Closed-walk bounds for the Γ-matrix Kitaev model on a bond-depleted simple cubic lattice, K = (1, 1, 3)

Spins 3/2, each with five anticommuting Hermitian matrices Γ that square to 1, sit on an infinite simple cubic lattice with 1/3 of its bonds removed. Its 3D cell has four sites (A1, A2, B1, B2), and B1(−1,0,1) is B1 shifted by (−1,0,1) cells. Each cell's eight bonds form three symmetry classes:
class 1, K₁ = 1: A1–B1, A1–B1(−1,0,1), A2–B2, A2–B2(1,0,−1) (making chains)
class 2, K₂ = 1: A1–B2(0,1,0), A2–B1 (making dimers)
class 3, K₃ = 3: A1–A2(−1,0,0), A1–A2(−1,1,0) (making chains)
A site uses a different Γ for each of its bonds in H = Σ K ΓᵢΓⱼ. Bound the ground-state energy per site, e, without assuming a flux sector.

Bounds are rounded outwards (lower ones down, upper ones up). Gaps come from the printed bounds.

Kitaev's mapping turns H into free Majorana fermions with conserved bond signs uᵢⱼ = −uⱼᵢ = ±1. For the best signs, e = −⟨|ε|⟩/2, averaged over the eigenvalues ε of Mᵢⱼ = iKuᵢⱼ. Row sums show |ε| ≤ 9. The moments μₙ = ⟨εⁿ⟩ count closed walks, and odd loops cancel against their reverses. Let w₁, w₂, w₃ be the mean product of iu around these loops, from −1 (π flux) to 1:
w₁: A1–B1–A2–A1(1,0,0)–A2(0,1,0)–B2(0,1,0), four hexagons a cell
w₂: A1–B1–A1(1,0,−1)–A2(0,0,−1)–B2(0,0,−1)–A2(−1,0,0), two hexagons a cell
w₃: A1–B1–A2–B2–A2(−1,0,1)–B1(−1,0,1), two hexagons a cell
With ΣK² = 21 at A1 and 3 at B1,
  μ₂ = 12
  μ₄ = 366
  μ₆ = 12804 + 108w₁ + 54w₂ + 6w₃
  μ₈ = 473934 + 9792w₁ + 4896w₂ + 528w₃ + 2376v
where −1 ≤ v ≤ 1 averages the 18 further loops a cell that 8 steps can trace.

Cauchy–Schwarz gives e ≥ −√μ₂/2 ≥ −1.7321. An even polynomial that touches t = |ε| from above at 3/2 and 6 uses more:
  84564 + 46413t² − 1368t⁴ + 16t⁶ − 121500t = (2t − 3)²(t − 6)²(261 + 60t + 4t²) ≥ 0.
Averaging gives 121500⟨|ε|⟩ ≤ 345696 + 1728w₁ + 864w₂ + 96w₃, which is at most 348384, at w₁ = 1, w₂ = 1 and w₃ = 1. So e ≥ −14516/10125 > −1.4337.

For a trial sector, take u = 1 along each bond as listed. Then w₁ = 1, w₂ = 1 and w₃ = 1, and this sector has μ₄ = 366 and μ₆ = 12972. Hölder's inequality gives e ≤ −√(μ₂³/μ₄)/2 ≤ −1.0864, and polynomials under |ε| of degree 8, 12 and 32 give −1.1876, −1.2285 and −1.2862. An uncertified band sum is −1.3080.

Any even polynomial above |ε| on [0, 9] bounds e from below once every loop is given its worst flux. A linear program picks one of each degree, and Sturm's theorem checks it. The last two columns describe the uncertified optimum, and like the gap they use the loop relations.
degree | loop types | e ≥ | with loop relations | relative gap to −1.2862 | touches at t | w₁, w₂, w₃
2 | 0 | −1.7321 | −1.7321 | 35% | 3.5 | –
4 | 0 | −1.6163 | −1.6163 | 26% | 3.0, 9.0 | –
6 | 3 | −1.4319 | −1.4319 | 11% | 1.6, 6.0 | 1, 1, 1
8 | 9 | −1.4170 | −1.4132 | 9.9% | 1.5, 5.8, 9.0 | 1, 1, 1
10 | 39 | −1.3814 | −1.3719 | 6.7% | 1.1, 4.7, 6.5 | 1, 1, 1
12 | 201 | −1.3780 | −1.3650 | 6.1% | 1.1, 4.5, 6.4, 9.0 | 1, 1, 1
The 6936 loop relations at degree 12 are among the linear inequalities that follow when two loops' signs fix that of a third.

The best lower bound is the table's entry for degree 12 with loop relations, from a separate polynomial that isn't printed. So −1.3650 ≤ e ≤ −1.2862. The 0.0788 between the bounds is too wide for this energy argument to fix the sign of w₁, w₂ or w₃.